Ground-state bootstrap of a triangle of double wells

On the whole of ℝ³, with ħ = 1, H = ½(p_x² + p_y² + p_z²) + V and
  V = −0.5(x² + y² + z²) + (x⁴ + y⁴ + z⁴) + (xy + xz + yz) − 0.25x².
Bound the ground energy E₀ on both sides.

Bounds, including derived ones, are rounded outwards (lower ones down, upper ones up). Widths and growth factors come from the printed numbers, and keep two significant digits.

Expanded, V = x⁴ + y⁴ + z⁴ − 0.75x² + xy + xz − 0.5y² + yz − 0.5z². The ground state is invariant under (x, y, z) → (−x, −y, −z) and (y, z) → (z, y). The partial derivatives of V are
  V_x = 4x³ − 1.5x + y + z
  V_y = 4y³ + x − y + z
  V_z = 4z³ + x + y − z
Stationarity, ⟨[H, O]⟩ = 0, gives
  O = xp_x: ⟨p_x²⟩ = 4⟨x⁴⟩ − 1.5⟨x²⟩ + ⟨xy⟩ + ⟨xz⟩
  O = yp_y: ⟨p_y²⟩ = 4⟨y⁴⟩ + ⟨xy⟩ − ⟨y²⟩ + ⟨yz⟩
  O = xp_y − yp_x: −4⟨x³y⟩ + 4⟨xy³⟩ + ⟨x²⟩ + 0.5⟨xy⟩ + ⟨xz⟩ − ⟨y²⟩ − ⟨yz⟩ = 0
  O = xp_z − zp_x: −4⟨x³z⟩ + 4⟨xz³⟩ + ⟨x²⟩ + ⟨xy⟩ + 0.5⟨xz⟩ − ⟨yz⟩ − ⟨z²⟩ = 0
So E₀ = ⟨ε⟩, with ε = 3x⁴ + 3y⁴ + 3z⁴ − 1.5x² + 2xy + 2xz − y² + 2yz − z².

Every state has ⟨O†O⟩ ≥ 0, and the ground state also has ⟨O†[H, O]⟩ ≥ 0, as O cannot lower its energy. For O = ∂_x + W, with a polynomial W, these are ⟨P⟩ ≥ 0 and ⟨N⟩ ≥ 0, where
  P = xV_x + W² − W_x, N = ½V_xx − 2WV_x + 0.5|∇W|², and likewise in the other variables.

From below:
  O = ∂_x + x + 0.4y + 0.4z: P₁ = 4x⁴ − 0.5x² + 1.8xy + 1.8xz + 0.16y² + 0.32yz + 0.16z² − 1
  O = ∂_y + 0.4x + 1.1y + 0.4z: P₂ = 4y⁴ + 0.16x² + 1.88xy + 0.32xz + 0.21y² + 1.88yz + 0.16z² − 1.1
  O = ∂_z + 0.4x + 0.4y + 1.1z: P₃ = 4z⁴ + 0.16x² + 0.32xy + 1.88xz + 0.16y² + 1.88yz + 0.21z² − 1.1
  ε − 0.5P₁ − 0.5P₂ − 0.5P₃ = x⁴ + y⁴ + z⁴ − 1.41x² − 1.265y² − 0.04yz − 1.265z² + 1.6
This equals 0.23 + Σ vᵀGv, where the positive pivots of G's Gaussian elimination show that it is a sum of squares:
  v = (z², y², x², 1), G = [1, 0, 0, −0.6475; 0, 1, 0, −0.6475; 0, 0, 1, −0.705; −0.6475, −0.6475, −0.705, 1.37], pivots ≈ 1.0, 1.0, 1.0, 0.034
  v = (z, y), G = [0.03, −0.02; −0.02, 0.03], pivots ≈ 0.030, 0.017
Hence E₀ ≥ 0.23.

From above:
  O = ∂_x + 2.8x + 0.2y + 0.2z: N₄ = −22.4x⁴ − 1.6x³y − 1.6x³z + 14.4x² − 5xy − 5xz − 0.4y² − 0.8yz − 0.4z² + 3.21
  O = ∂_y + 0.2x + 2.8y + 0.1z: N₅ = −1.6xy³ − 22.4y⁴ − 0.8y³z − 0.4x² − 5.2xy − 0.6xz + 11.6y² − 5.4yz − 0.2z² + 3.445
  O = ∂_z + 0.2x + 0.1y + 2.8z: N₆ = −1.6xz³ − 0.8yz³ − 22.4z⁴ − 0.4x² − 0.6xy − 5.2xz − 0.2y² − 5.4yz + 11.6z² + 3.445
  −ε − 0.16N₄ − 0.16N₅ − 0.16N₆ = 0.584x⁴ + 0.256x³y + 0.256x³z + 0.256xy³ + 0.256xz³ + 0.584y⁴ + 0.128y³z + 0.128yz³ + 0.584z⁴ − 0.676x² − 0.272xy − 0.272xz − 0.76y² − 0.144yz − 0.76z² − 1.616
This equals −2.5 + vᵀGv:
  v = (z², yz, y², xz, xy, x², 1), G = [0.584, 0.064, −0.03, 0.128, −0.037, −0.06, −0.38; 0.064, 0.06, 0.064, 0.037, 0.037, −0.02, −0.072; −0.03, 0.064, 0.584, −0.037, 0.128, −0.06, −0.38; 0.128, 0.037, −0.037, 0.12, 0.02, 0.128, −0.136; −0.037, 0.037, 0.128, 0.02, 0.12, 0.128, −0.136; −0.06, −0.02, −0.06, 0.128, 0.128, 0.584, −0.338; −0.38, −0.072, −0.38, −0.136, −0.136, −0.338, 0.884], pivots ≈ 0.58, 0.053, 0.50, 0.075, 0.070, 0.14, 0.014
Hence E₀ ≤ 2.5.

Give weight 1 to x, y and z and weight 2 to each momentum. Both conditions, for all O up to a total weight, and stationarity, for products of two such O, form a semidefinite program in the moments. Its least and greatest ⟨H⟩ bound E₀, and its duals are checked exactly. The width between the bounds is relative to the zero-point energy, E₀ − min V ≈ 2.14.

constraints | free moments | lower | upper | width | seconds
⟨V⟩ with position moments only | 13 | −0.7808 | none | — | 0.04
weight 2, without ⟨O†[H, O]⟩ ≥ 0 | 12 | 0.31 | none | — | 0.04
weight 2 (13 operators) | 12 | 0.31 | 2.36 | 0.96 | 0.07
weight 3 (32 operators) | 32 | 1.341 | 1.57 | 0.11 | 0.2
weight 4 (71 operators) | 65 | 1.36087 | 1.3684 | 0.0035 | 1
weight 5 (140 operators) | 129 | 1.36102419 | 1.361054 | 1.4×10⁻⁵ | 7
weight 6 (259 operators) | 225 | 1.36102516 | 1.36102541 | 1.2×10⁻⁷ | 90

Trial states give E₀ ≤ 1.460 (Hartree product) and E₀ ≤ 1.36102520 (24 oscillator states a variable). The bootstrap's upper bound passes the first at weight 4.

With constraints left out at weight 4, each bound's distance from the opposite end of the best interval, [1.36102516, 1.36102520], grows by the factor in brackets:

restriction | lower | upper
no O above weight 2 mixes variables | 1.3593 (×11) | 1.380 (×2.6)
⟨O†O⟩ only without momenta | 0.77 (×3800) | 1.77 (×55)
⟨O†O⟩ only to weight 3 | 1.345 (×100) | 1.48 (×16)
no O of weight 4 acts on x | 1.3528 (×53) | 1.452 (×12)
no O of weight 4 acts on y or z | 1.349 (×77) | 1.50 (×19)

The same constraints bound other means. The further columns are uncertified.

mean of | certified at weight 4 | a loose optimum at weight 2, without ⟨O†[H, O]⟩ ≥ 0 | Hartree product state
x² | [0.3777, 0.3835] | 0.6922 | 0.35
y² | [0.3500, 0.3534] | 0.61 | 0.33
xy | [−0.0669, −0.0634] | −0.20 | 0 within 10⁻⁴
yz | [−0.0574, −0.0536] | −0.15 | 0 within 10⁻⁴
x⁴ | [0.3631, 0.3683] | 0.4792 | 0.32
p_x² | [0.7589, 0.7655] | 0.48 | 0.75

The loose optimum has ⟨x⁴⟩/⟨x²⟩² = 1.00, as if |x| took a single value, while the true ratio is in [2.46, 2.59]. O = x − 0.4y − 0.4z − 0.1x³ + 0.03x²y + 0.03x²z − 0.03xy² − 0.03xz² has zero mean, ⟨O[H, O]⟩ ≤ 0.529 and ⟨O²⟩ ≥ 0.4669, so E₁ − E₀ ≤ 1.134 (diagonalization gives 1.104). The harmonic approximation min V + ½Σω, with min V ≈ −0.781 and ω ≈ 1.51, 1.93, 2.79, gives 2.334, which is provably too high.